The Hartree–Fock weight in acetanilide, from energy moments

Acetanilide, C₈H₉NO, has the SMILES CC(=O)Nc1ccccc1, whose order numbers its heavy atoms. Its heavy atoms are held planar, with these (x, y, z) in Å and their images under x → −x: C1 (0, 0.48, −3.45), C2 (0, −0.31, −2.15), O3 (0, −1.53, −2.13), N4 (0, 0.48, −1.02), C5 (0, 0.10, 0.34), C6 (0, 1.13, 1.29), C7 (0, 0.84, 2.65), C8 (0, −0.49, 3.09), C9 (0, −1.51, 2.14), C10 (0, −1.23, 0.77), H on C1 (0, −0.22, −4.28), H on C1 (0.89, 1.12, −3.52). The other hydrogens lie on the outer bisectors, with N–H = 1.01 Å and C–H = 1.09 Å. π means odd in x. Ĥ is the Coulomb Hamiltonian of 8 of its 12 valence π electrons (64 electrons in all are frozen) in 8 orbitals: π₃² π₄² π₅² π₆² of Hartree–Fock (RHF) in 6-31G, and the lowest 4 of the 5 virtual π combinations closest to the STO-3G space. Its rounded integrals define a finite-basis problem, not the continuum one. Energies are in mEh, with totals counted from E(RHF) = −437.344 Eh. The Fock levels are π₃ −501 (23% on O3), π₄ −437, π₅ −337, π₆ −306 (27% on C8), π₇ 208 (27% on C2), π₈ 233 (27% on C7), π₉ 277 (30% on C2) and π₁₀ 462. Percentages are uncertified weights of orbitals on atoms and, below, of vectors in excitations i → a of the RHF determinant (only the largest are listed).

ψ is the lowest of 1764 ¹A′ states (in Cs), with energy E₀. Bound w = |⟨Φ|ψ⟩|², for the RHF determinant Φ, from its Lanczos coefficients a_k (diagonal) and b_k, which encode its energy moments, and a sharp floor under the second level. Bounds are rounded outwards. Widths are taken from the printed bounds; other table entries, intermediate steps and diagnostics use unrounded values.

As exceptions, (V/D)², the share of the variance and the share of the slack come from the printed numbers.

The second ¹A′ level (42% π₆ → π₈), rounded down, is β = 166. A verified Cholesky factorization of Ĥ − β plus a rank-one term proves that only ψ lies below it (this step needs the whole matrix, and is not timed below). So w is Φ's whole weight below 166. These are the heaviest excitations in ψ, each with the norm V and mean energy D of its part of ĤΦ, and the first-order weight (V/D)² (all uncertified):
excitation | coupling V | energy D | (V/D)² | weight in ψ
π₅² → π₈² | 82 | 655 | 0.016 | 0.017
π₅ π₆ → π₇ π₈ | 71 | 706 | 0.010 | 0.013
π₅ π₆ → π₈ π₉ | 60 | 784 | 0.0059 | 0.0073
π₃ π₅ → π₈ π₁₀ | 62 | 1212 | 0.0026 | 0.0059
π₆² → π₇² | 42 | 688 | 0.0037 | 0.0052

Their V² make up 35% of the variance, b₁² = 245.66². With a₁ = 0, Cantelli's inequality gives w ≥ 166²/(166² + 245.66²) ≈ 0.313. Next, a₂ = 867.76, so the Ritz values are 433.88 ∓ √(433.88² + 245.66²) = −64.72 and 932.48. As E₀ is below the first, averaging (Ĥ − 932.48)² in Φ gives w ≤ (245.66² + 932.48²)/997.20² ≈ 0.936 (Gauss). For the other side, the pivots of the Lanczos matrix minus β start from d₁ = −166, with d₂ = 867.76 − 166 + 245.66²/166 = 1065.3. Closing the chain with a* = β + b₂²/d₂ = 166 + 402.26²/1065.3 = 317.9 makes β an eigenvalue, with the levels −102.9, 166 and 1122.6 (Gauss–Radau) and the lowest eigenvector (1, −0.4191, 0.4006). No spectrum with these moments has less weight below β (Chebyshev–Markov–Stieltjes), so w ≥ 1/(1 + 0.4191² + 0.4006²) ≈ 0.748.

Repeating this for 8 steps (11 ms to find a_k and b_k), the lowest levels also enclose E₀ (Lehmann, Ritz). The last column uses the uncertified w = 0.90080:
k | a_k | b_k | d_k | a* | E₀ ≥ | E₀ ≤ | w ≥ | w ≤ | width/(1 − w)
1 | 0 | 246 | −166 | −198 | −363.6 | 0 | 0.313 | 1 | 6.9
2 | 868 | 402 | 1065 | 318 | −103.0 | −64.7 | 0.748 | 0.936 | 1.9
3 | 1326 | 645 | 1008 | 579 | −81.5 | −73.1 | 0.856 | 0.913 | 0.57
4 | 1669 | 736 | 1090 | 663 | −77.2 | −75.0 | 0.886 | 0.905 | 0.19
5 | 2034 | 802 | 1371 | 635 | −76.01 | −75.52 | 0.8968 | 0.9016 | 0.048
6 | 2362 | 757 | 1727 | 498 | −75.679 | −75.605 | 0.90014 | 0.90096 | 0.0083
7 | 1949 | 879 | 1452 | 699 | −75.635 | −75.617 | 0.90065 | 0.90086 | 0.0021
8 | 1943 | 1017 | 1245 | 998 | −75.6269 | −75.6213 | 0.900748 | 0.900823 | 0.00076

At k = 3, 79% of the slack is in the lower bound, whose spectrum puts 0.080 at 166. The true second level has 6.2×10⁻⁶, and the heaviest excited levels have 0.012 at 464 (18% π₅ → π₁₀), 0.027 at 465 (16% π₅ π₆ → π₇ π₈) and 0.0052 at 934 (21% π₄ π₅ → π₈ π₁₀), uncertified. Lowering β to 45 or −27 would leave w ≥ 0.746 or 0.386. Knowing E₀ = −75.62 would give Eckart's w ≥ 166/241.62 ≈ 0.687, and Gordon's w ≤ 1/(1 + (75.62/245.66)²) ≈ 0.914, and then [0.874, 0.904] at k = 2, [0.8946, 0.9013] at k = 3 and [0.8993, 0.9009] at k = 4.